An electron in a tetragonal nanocrystal with 16 facets

In nm, the crystal is cut out by x ≤ 3, x + y ≤ 4 and x + y + 2z ≤ 7, with their images under all sign changes and the exchange of x and y. Bound the lowest eigenvalue λ of the continuum −∇² with hard walls, and the confinement energy 38.1λ/m meV for an effective mass of m = 0.067 electron masses.

Bounds are rounded outwards (lower ones down, upper ones up). Gaps, percentages and energies in meV come from the printed bounds.

facet | copies | corners | area | distance from (0, 0, 0) | copies×area/distance
x = 3 | 4 | (3, −1, −3/2), (3, 0, −2), (3, 1, −3/2), (3, 1, 3/2), (3, 0, 2), (3, −1, 3/2) | 7 | 3 | 28/3
x + y = 4 | 4 | (3, 1, −3/2), (1, 3, −3/2), (1, 3, 3/2), (3, 1, 3/2) | 6√2 | 2√2 | 12
x + y + 2z = 7 | 8 | (0, 0, 7/2), (3, 0, 2), (3, 1, 3/2), (1, 3, 3/2), (0, 3, 2) | 7√6/2 | 7√6/6 | 24

The volume is 28 + 32 + 196/3 = 376/3, and a ball of that volume has a lower level (Faber–Krahn), so λ ≥ 1.024. A trial state that is constant on scaled copies of the surface gives λ ≤ π²Σ(area/distance)/(3×volume) ≈ π²×45.333/(3×125.33), at most 1.190.

The section at height z or −z has the area S = 28 for 0 ≤ z ≤ 3/2, 34 + 8z − 8z² for 3/2 ≤ z ≤ 2 and 98 − 56z + 8z² for 2 ≤ z ≤ 7/2. By Faber–Krahn in the plane it costs at least V = (2.4048255…)²π/S, so the lowest level of −f″ + Vf is a lower bound. With each slab's least V, integrate −f″ + Vf = 0.945f downwards from f(7/2) = 0:

down to z | largest S | V ≥ | −f′/f
3.4 | 0.08000 | 227 | 16.6
3.2 | 0.7200 | 25.2 | 5.73
3 | 2.000 | 9.08 | 3.54
2.8 | 3.920 | 4.63 | 2.53
2.6 | 6.480 | 2.80 | 1.94
2.4 | 9.680 | 1.87 | 1.53
2.2 | 13.52 | 1.34 | 1.23
2 | 18.00 | 1.00 | 0.999
1.8 | 22.48 | 0.808 | 0.810
1.6 | 26.32 | 0.690 | 0.653
1.4 | 28.00 | 0.648 | 0.524
1.2 | 28.00 | 0.648 | 0.420
1 | 28.00 | 0.648 | 0.333
0.8 | 28.00 | 0.648 | 0.256
0.6 | 28.00 | 0.648 | 0.187
0.4 | 28.00 | 0.648 | 0.122
0.2 | 28.00 | 0.648 | 0.061
0 | 28.00 | 0.648 | 0.0016

With no node and f still growing at the middle, λ ≥ 0.945. Among states even under x → −x, y → −y and z → −z, Liu's Crouzeix–Raviart bound (9192 faces) puts the first two levels above 1.01 and 2.92. Given the second, Lehmann–Goerisch turns each Ritz upper bound into a lower one, here with polynomials on 81 tetrahedra:

degree | functions | lower | upper | gap/upper | time
2 | 118 | 1.055 | 1.070 | 1.4% | 20 ms
3 | 384 | 1.06020 | 1.06098 | 0.074% | 60 ms
4 | 896 | 1.06046 | 1.06065 | 0.018% | 0.1 s
6 | 2982 | 1.060537 | 1.060563 | 0.0025% | 0.7 s

With 1.060537 ≤ λ ≤ 1.060563, the energy is 603.081 to 603.097 meV, of which Faber–Krahn proves 97% and the slices 89%. The lowest level that is odd under x → −x lies in [2.14794, 2.14847], by the same method, so it is 618.34 to 618.67 meV higher. The lowest level that is odd under z → −z lies in [2.19027, 2.19085], by the same method, so it is 642.41 to 642.77 meV higher.